Ground state of 6 logarithmic charges on the half-line x > −1 beside 2 fixed charges

6 classical unit charges move on the half-line x > −1, with the pair energy −ln|x − x′|. Each also has the energy U(x) = (1/2)x − 2 ln|x + 1| − ln|x|, from a uniform field, a charge 2 fixed at −1 and a charge 1 fixed at 0. Find the lowest energy E₀, and how many charges lie on each side of 0.

Bounds, including the cost of any other n, are rounded outwards (lower ones down, upper ones up). Gaps come from the printed bounds.

With the order fixed, and the number n of charges left of 0, every term is convex, so the energy lies above its tangent plane and a stationary point is that sector's minimum. Following Stieltjes, let y = Π(x − x_i). The force on x_i from the other mobile charges is y″/(2y′), and must equal U′ = 1/2 − 2/(x + 1) − 1/x. So (x² + x)y″ + (−x² + 5x + 2)y′ vanishes at all 6 zeros of y, and is a multiple of y. The leading power fixes the factor as −6x + λ, with λ still free.

Moving −6xy to the left leaves a tridiagonal eigenvalue problem for λ:
1 ↦ 6x
x ↦ 5x² + 5x + 2
x² ↦ 4x³ + 12x² + 6x
x³ ↦ 3x⁴ + 21x³ + 12x²
x⁴ ↦ 2x⁵ + 32x⁴ + 20x³
x⁵ ↦ x⁶ + 45x⁵ + 30x⁴
x⁶ ↦ 60x⁶ + 42x⁵
The leading minors of λ minus this matrix, by the three-term recursion, are
λ
λ² − 5λ − 12
λ³ − 17λ² + 18λ + 144
λ⁴ − 38λ³ + 327λ² + 6λ − 2448
λ⁵ − 70λ⁴ + 1483λ³ − 9438λ² − 3720λ + 69696
λ⁶ − 115λ⁵ + 4573λ⁴ − 73893λ³ + 401370λ² + 236736λ − 2989440
λ⁷ − 175λ⁶ + 11431λ⁵ − 345333λ⁴ + 4772664λ³ − 23449068λ² − 17037360λ + 176439168

The last has 7 real roots. Each gives a y with a different n, as isolating its zeros in interval arithmetic shows, so every sector is covered. Σx and E use the unrounded zeros.
λ | Σx | zeros | n | E, at least
−2.419 | 62.419 | 1.645, 3.881, 6.866, 10.776, 15.957, 23.294 | 0 | −38.502994
3.294 | 56.706 | −0.426, 3.069, 6.125, 10.065, 15.263, 22.61 | 1 | −36.6782
11.036 | 48.964 | −0.612, −0.232, 4.935, 8.998, 14.248, 21.626 | 2 | −31.5944
20.884 | 39.116 | −0.721, −0.42, −0.144, 7.353, 12.793, 20.256 | 3 | −22.7248
32.79 | 27.21 | −0.791, −0.552, −0.301, −0.099, 10.605, 18.348 | 4 | −9.5877
46.729 | 13.271 | −0.838, −0.646, −0.43, −0.226, −0.072, 15.483 | 5 | 8.2786
62.687 | −2.687 | −0.871, −0.714, −0.53, −0.342, −0.175, −0.055 | 6 | 31.3834
Each sector attains its E, so −38.502994 ≤ E₀ ≤ −38.502993, with n = 0. Any other n costs at least 1.8 more. For n = 0, y ≈ x⁶ − 62.42x⁵ + 1459x⁴ − 16114x³ + 87053x² − 212400x + 175600.

Cluster bounds, for comparison. Averaging over all subsets of m charges, E is 30/(m(m − 1)) times the mean energy of a subset in the weaker field tU, with t = (m − 1)/5. The same equation gives a subset's minimum. The last column is the gap per pair, relative to the unit coupling.
m | t | best positions | minimum | factor | lower bound | gap
2 | 1/5 | 2.983, 17.8 | −3.13826 | 15 | −47.074 | 57%
3 | 2/5 | 2.319, 8.663, 20.21 | −8.56034 | 5 | −42.802 | 29%
4 | 3/5 | 1.988, 5.937, 12.054, 21.622 | −16.28404 | 5/2 | −40.711 | 15%
5 | 4/5 | 1.784, 4.64, 8.685, 14.318, 22.584 | −26.27275 | 3/2 | −39.410 | 6.0%